Anticommuting sets for the Majorana–Hubbard model on a graph of six sites and seven bonds

The γᵢ are Hermitian, with γᵢγⱼ + γⱼγᵢ = 2δᵢⱼ, and act on 8 states, of both fermion parities. A string is a Hermitian product such as iγ₁γ₂, and squares to 1. Enclose the lowest eigenvalue E₀ of
  (a) H = 2iγ₁γ₂ − iγ₂γ₃ + iγ₃γ₄ + iγ₃γ₅ − iγ₃γ₆ + 2iγ₄γ₆ + 2iγ₅γ₆ + γ₁γ₂γ₃γ₄ + γ₁γ₂γ₃γ₅ + 2γ₃γ₄γ₅γ₆
  (b) H = 3iγ₁γ₂ + iγ₂γ₃ + 3iγ₃γ₄ + 3iγ₃γ₅ + 3iγ₃γ₆ + iγ₄γ₆ + iγ₅γ₆ + γ₁γ₂γ₃γ₄ + 2γ₂γ₃γ₅γ₆

Bounds are rounded outwards (lower ones down, upper ones up). Percentages come from the rounded numbers as printed.

(a) Giving each term its own lowest eigenvalue, E₀ ≥ −14. These terms anticommute:
  iγ₁γ₂ with iγ₂γ₃
  iγ₂γ₃ with iγ₃γ₄, iγ₃γ₅, iγ₃γ₆, γ₃γ₄γ₅γ₆
  iγ₃γ₄ with iγ₃γ₅, iγ₃γ₆, iγ₄γ₆, γ₁γ₂γ₃γ₅
  iγ₃γ₅ with iγ₃γ₆, iγ₅γ₆, γ₁γ₂γ₃γ₄
  iγ₃γ₆ with iγ₄γ₆, iγ₅γ₆, γ₁γ₂γ₃γ₄, γ₁γ₂γ₃γ₅
  iγ₄γ₆ with iγ₅γ₆, γ₁γ₂γ₃γ₄
  iγ₅γ₆ with γ₁γ₂γ₃γ₅
  γ₁γ₂γ₃γ₄ with γ₁γ₂γ₃γ₅
A sum Σ aP of mutually anticommuting strings squares to Σ a², so it is at least −√(Σ a²). Splitting the terms into such groups,
  −iγ₂γ₃ + 2γ₃γ₄γ₅γ₆ ≥ −√(1 + 4) = −√5
  iγ₃γ₄ + iγ₃γ₅ ≥ −√(1 + 1) = −√2
  γ₁γ₂γ₃γ₄ + γ₁γ₂γ₃γ₅ ≥ −√(1 + 1) = −√2
  −iγ₃γ₆ + 2iγ₄γ₆ + 2iγ₅γ₆ ≥ −√(1 + 4 + 4) = −3
  2iγ₁γ₂ ≥ −2
and E₀ ≥ −5 − 2√2 − √5 ≥ −10.0645.

Putting a = ⟨P⟩ gives Σ⟨P⟩² ≤ 1 on any such set. These inequalities can be added with weights, even where the sets overlap. The weighted sets
  3 × {iγ₁γ₂, iγ₂γ₃}
  2 × {iγ₂γ₃, iγ₃γ₄, iγ₃γ₅, iγ₃γ₆}
  2 × {iγ₃γ₆, γ₁γ₂γ₃γ₄, γ₁γ₂γ₃γ₅}
  4 × {iγ₃γ₆, iγ₄γ₆, iγ₅γ₆}
  3 × {iγ₂γ₃, γ₃γ₄γ₅γ₆}
add up to 3⟨iγ₁γ₂⟩² + 8⟨iγ₂γ₃⟩² + 2⟨iγ₃γ₄⟩² + 2⟨iγ₃γ₅⟩² + 8⟨iγ₃γ₆⟩² + 4⟨iγ₄γ₆⟩² + 4⟨iγ₅γ₆⟩² + 2⟨γ₁γ₂γ₃γ₄⟩² + 2⟨γ₁γ₂γ₃γ₅⟩² + 3⟨γ₃γ₄γ₅γ₆⟩² ≤ 14. By Cauchy–Schwarz, with each squared coupling divided by its coefficient in that sum,
  ⟨H⟩² ≤ 14·(4/3 + 1/8 + 1/2 + 1/2 + 1/8 + 4/4 + 4/4 + 1/2 + 1/2 + 4/3) = 581/6,
so E₀ ≥ −9.8404.

For an upper bound, start from the state with iγ₁γ₂ = iγ₃γ₄ = iγ₅γ₆ = −1. With c = cos θ and s = sin θ, U = exp(iθG/2) has U†PU = cP + i·sPG if P anticommutes with G. Apply U in turn for
  G = iγ₃γ₅, c₁ = 24/25, s₁ = 7/25
  G = iγ₁γ₃, c₂ = 40/41, s₂ = 9/41
Only products of the fixed strings have nonzero means in the starting state, so ⟨iγ₁γ₂⟩ = ⟨γ₃γ₄γ₅γ₆⟩ = −c₂ = −40/41, ⟨iγ₂γ₃⟩ = s₂ = 9/41, ⟨iγ₃γ₄⟩ = −c₁c₂ = −192/205, ⟨iγ₃γ₅⟩ = ⟨iγ₄γ₆⟩ = ⟨γ₁γ₂γ₃γ₅⟩ = 0, ⟨iγ₃γ₆⟩ = s₁c₂ = 56/205, ⟨iγ₅γ₆⟩ = ⟨γ₁γ₂γ₃γ₄⟩ = −c₁ = −24/25. This gives ⟨H⟩ = 2·(−40/41) − 9/41 − 192/205 − 56/205 + 2·(−24/25) − 24/25 + 2·(−40/41) = −8417/1025 ≤ −8.2117.

Hence −9.8404 ≤ E₀ ≤ −8.2117, a gap of 20% of the trial energy's depth below the spectrum's mean (at 0). Numerically (uncertified) E₀ ≈ −8.2223, so the lower bound has over 99% of the slack. In the numerical ground state the sets have Σ⟨P⟩² ≈ 1.00, 1.00, 1.00, 1.00, 1.00. Equality in the bound would need, among other things, ⟨iγ₄γ₆⟩ ≈ −0.71, ⟨γ₁γ₂γ₃γ₅⟩ ≈ −0.71 and ⟨iγ₃γ₅⟩ ≈ −0.71, where that state has −0.01, 0.01 and 0.001.

(b) Term by term, E₀ ≥ −18. These terms anticommute:
  iγ₁γ₂ with iγ₂γ₃, γ₂γ₃γ₅γ₆
  iγ₂γ₃ with iγ₃γ₄, iγ₃γ₅, iγ₃γ₆
  iγ₃γ₄ with iγ₃γ₅, iγ₃γ₆, iγ₄γ₆, γ₂γ₃γ₅γ₆
  iγ₃γ₅ with iγ₃γ₆, iγ₅γ₆, γ₁γ₂γ₃γ₄
  iγ₃γ₆ with iγ₄γ₆, iγ₅γ₆, γ₁γ₂γ₃γ₄
  iγ₄γ₆ with iγ₅γ₆, γ₁γ₂γ₃γ₄, γ₂γ₃γ₅γ₆
Grouping the terms,
  3iγ₁γ₂ + 2γ₂γ₃γ₅γ₆ ≥ −√(9 + 4) = −√13
  iγ₂γ₃ + 3iγ₃γ₄ + 3iγ₃γ₅ + 3iγ₃γ₆ ≥ −√(1 + 9 + 9 + 9) = −2√7
  iγ₄γ₆ + iγ₅γ₆ ≥ −√(1 + 1) = −√2
  γ₁γ₂γ₃γ₄ ≥ −1
and E₀ ≥ −1 − √2 − 2√7 − √13 ≥ −11.3113.

The weighted sets
  6 × {iγ₂γ₃, iγ₃γ₄, iγ₃γ₅, iγ₃γ₆}
  2 × {iγ₃γ₅, iγ₃γ₆, γ₁γ₂γ₃γ₄}
  2 × {iγ₃γ₆, iγ₄γ₆, iγ₅γ₆}
  5 × {iγ₁γ₂, γ₂γ₃γ₅γ₆}
  1 × {iγ₃γ₄, iγ₄γ₆, γ₂γ₃γ₅γ₆}
add up to 5⟨iγ₁γ₂⟩² + 6⟨iγ₂γ₃⟩² + 7⟨iγ₃γ₄⟩² + 8⟨iγ₃γ₅⟩² + 10⟨iγ₃γ₆⟩² + 3⟨iγ₄γ₆⟩² + 2⟨iγ₅γ₆⟩² + 2⟨γ₁γ₂γ₃γ₄⟩² + 6⟨γ₂γ₃γ₅γ₆⟩² ≤ 16. By Cauchy–Schwarz,
  ⟨H⟩² ≤ 16·(9/5 + 1/6 + 9/7 + 9/8 + 9/10 + 1/3 + 1/2 + 1/2 + 4/6) = 12226/105,
so E₀ ≥ −10.7907.

For an upper bound, start from the state with iγ₁γ₂ = iγ₃γ₄ = iγ₅γ₆ = −1. Apply U in turn for
  G = iγ₄γ₆, c₁ = 15/17, s₁ = 8/17
  G = iγ₂γ₄, c₂ = 15/17, s₂ = 8/17
  G = iγ₃γ₆, c₃ = 12/13, s₃ = 5/13
Then ⟨iγ₁γ₂⟩ = −c₂ = −15/17, ⟨iγ₂γ₃⟩ = −c₁s₂c₃ = −1440/3757, ⟨iγ₃γ₄⟩ = −c₁c₂c₃ = −2700/3757, ⟨iγ₃γ₅⟩ = −c₁s₃ = −75/221, ⟨iγ₃γ₆⟩ = −s₁ = −8/17, ⟨iγ₄γ₆⟩ = c₁c₂s₃ = 1125/3757, ⟨iγ₅γ₆⟩ = ⟨γ₁γ₂γ₃γ₄⟩ = −c₁c₃ = −180/221, ⟨γ₂γ₃γ₅γ₆⟩ = −s₂ = −8/17. This gives ⟨H⟩ = 3·(−15/17) − 1440/3757 + 3·(−2700/3757) + 3·(−75/221) + 3·(−8/17) + 1125/3757 − 180/221 − 180/221 + 2·(−8/17) = −2185/221 ≤ −9.8868.

Hence −10.7907 ≤ E₀ ≤ −9.8868, a gap of 9.1% of the trial energy's depth below the spectrum's mean (at 0). Numerically E₀ ≈ −9.9227, so the lower bound has 96% of the slack. In the ground state the sets have Σ⟨P⟩² ≈ 1.00, 0.99, 0.93, 0.99, 0.84. Equality in the bound would need, among other things, ⟨iγ₄γ₆⟩ ≈ −0.49, ⟨iγ₃γ₅⟩ ≈ −0.56 and ⟨iγ₁γ₂⟩ ≈ −0.89, where that state has 0.25, −0.34 and −0.85.